Enclosing the natural occupation numbers of methyl vinyl ketone

Methyl vinyl ketone, C₄H₆O, has the SMILES C=CC(C)=O, whose order numbers its heavy atoms. Its heavy atoms are held planar, with these (x, y, z) in Å and their images under x → −x: C1 (0, 0.50, 1.61), C2 (0, 1.09, 0.41), C3 (0, 0.38, −0.90), C4 (0, −1.14, −0.93), O5 (0, 1.04, −1.94), H on C1 (0, −0.58, 1.72), H on C1 (0, 1.08, 2.53), H on C4 (−0.88, −1.54, −0.42), H on C4 (0, −1.47, −1.97). The other hydrogens lie on the outer bisectors, with C–H = 1.09 Å. π means odd in x. Ĥ is the Coulomb Hamiltonian of 6 π electrons (32 more are frozen) in 6 orbitals: π₁² π₂² π₃² of Hartree–Fock (RHF) in cc-pVDZ, and the 3 virtual π combinations closest to the STO-3G space. Its rounded integrals define a finite-basis problem, not the continuum one. Energies are in mEh, with totals counted from E(RHF) = −229.822 Eh. The Fock levels are π₁ −600 (41% on C4), π₂ −500 (44% on O5), π₃ −391 (44% on C1), π₄ 176, π₅ 348 (36% on C2) and π₆ 640 (47% each on C4 and H). Percentages are uncertified weights of orbitals on atoms (all H together) and, below, of vectors in excitations i → a of the RHF determinant (only the largest are listed).

ψ is the lowest of 175 ¹A′ states (in Cs), and n₁ ≥ … ≥ n₆ are the eigenvalues of its spin-summed one-electron density matrix. Given sharp floors L under its energy and β under the next level, bound them from the energies E and occupations of trial states φ: configuration interaction truncated by excitation rank. Bounds are rounded outwards. Widths are taken from the printed bounds; other table entries, intermediate steps and diagnostics use unrounded values.

As an exception, sums of occupations come from their rounded bounds. The margin (±) from Weyl's inequality is rounded up.

The second ¹A′ level (22% π₃ → π₄), rounded down, is β = 309. A verified Cholesky factorization of Ĥ − β plus a rank-one term proves that only ψ lies below it (this step needs the whole matrix, and is not timed below). A converged Temple bound gives L ≈ −62.09041. By Eckart, the angle between φ and ψ has sin²θ ≤ (E − L)/(β − L). Half of any orbital's occupation is a probability, sin²α, and no measurement separates two states by more than their angle, so α moves by at most θ. By min–max this holds for each n_k.

CISD lies 2.4685 above L, so θ ≤ arcsin √(2.4685/371.090) ≈ 0.08166. Its n₄ = 0.0789 has α = 0.1999, so ψ's lies between 2 sin²(0.1999 − θ) and 2 sin²(0.1999 + θ), in [0.027, 0.155]. Its n₃ = 1.9292 has α = 1.3816, so ψ's lies between 2 sin²(1.3816 − θ) and 2 sin²(1.3816 + θ), in [1.856, 1.977]. Weyl's inequality with the trace distance gives only n₄ = 0.0789 ± 0.164, which does not even prove it positive. The last column divides by the uncertified true n₄ = 0.0874.
φ | dimension | ms to find φ | E − L | θ ≤ | true θ (uncertified) | n₃ of φ | of ψ | n₄ of φ | of ψ | width/n₄
RHF | 1 | <0.1 | 62.1 | 0.422 | 0.28 | 2 | [1.665, 2] | 0 | [0, 0.335] | 3.8
CISD | 55 | 0.4 | 2.47 | 0.0817 | 0.040 | 1.9292 | [1.856, 1.977] | 0.0789 | [0.027, 0.155] | 1.5
CISDT | 120 | 0.7 | 2.25 | 0.0780 | 0.037 | 1.9284 | [1.859, 1.975] | 0.0796 | [0.030, 0.152] | 1.4
CISDTQ | 165 | 1 | 0.0180 | 0.00697 | 0.0024 | 1.9211 | [1.915, 1.927] | 0.0873 | [0.081, 0.094] | 0.15
CISDTQ5 | 174 | 2 | 0.0147 | 0.00629 | 0.0021 | 1.9211 | [1.9161, 1.9260] | 0.0873 | [0.082, 0.093] | 0.13

With CISDTQ5's θ ≤ 0.00629:
occupation | φ's natural orbital | in φ | α | in ψ
n₁ | 80% π₁ | 1.9899 | 1.4996 | [1.9880, 1.9916]
n₂ | 68% π₂ | 1.9429 | 1.4010 | [1.9386, 1.9471]
n₃ | 86% π₃ | 1.9211 | 1.3709 | [1.9161, 1.9260]
n₄ | 99% π₄ | 0.0873 | 0.2105 | [0.082, 0.093]
n₅ | 98% π₅ | 0.0489 | 0.1570 | [0.0450, 0.0529]
n₆ | 98% π₆ | 0.0099 | 0.0704 | [0.0082, 0.0118]

The weak occupations, from n₄ on, add up to [0.135, 0.158], while 6 less the others gives [0.135, 0.158]. Between 0.02 and 1.98, a common rule for choosing active orbitals, lie n₂ to n₅, and provably no others. Lowering L by 0.1 would widen n₄ to [0.073, 0.103], by 1 to [0.049, 0.135] and by 10 to [0.004, 0.267].

Varying C1–C2 (moving its two sides rigidly), with new orbitals, CISDTQ5 gives:
C1–C2 | E − L | β − L | θ ≤ | n₃ of φ | of ψ | n₄ of φ | of ψ
1.20 Å | 0.0108 | 419 | 0.00509 | 1.9303 (π₃) | [1.9265, 1.9341] | 0.0750 (π₄) | [0.0711, 0.0789]
1.34 Å | 0.0147 | 371 | 0.00629 | 1.9211 (π₃) | [1.9161, 1.9260] | 0.0873 (π₄) | [0.082, 0.093]
1.50 Å | 0.0204 | 324 | 0.00795 | 1.8898 (π₃) | [1.882, 1.897] | 0.1174 (π₄) | [0.110, 0.126]
1.60 Å | 0.0246 | 299 | 0.00908 | 1.8632 (π₃) | [1.853, 1.873] | 0.1431 (π₄) | [0.133, 0.153]

So n₄ rises at each step from 1.20 Å to 1.60 Å.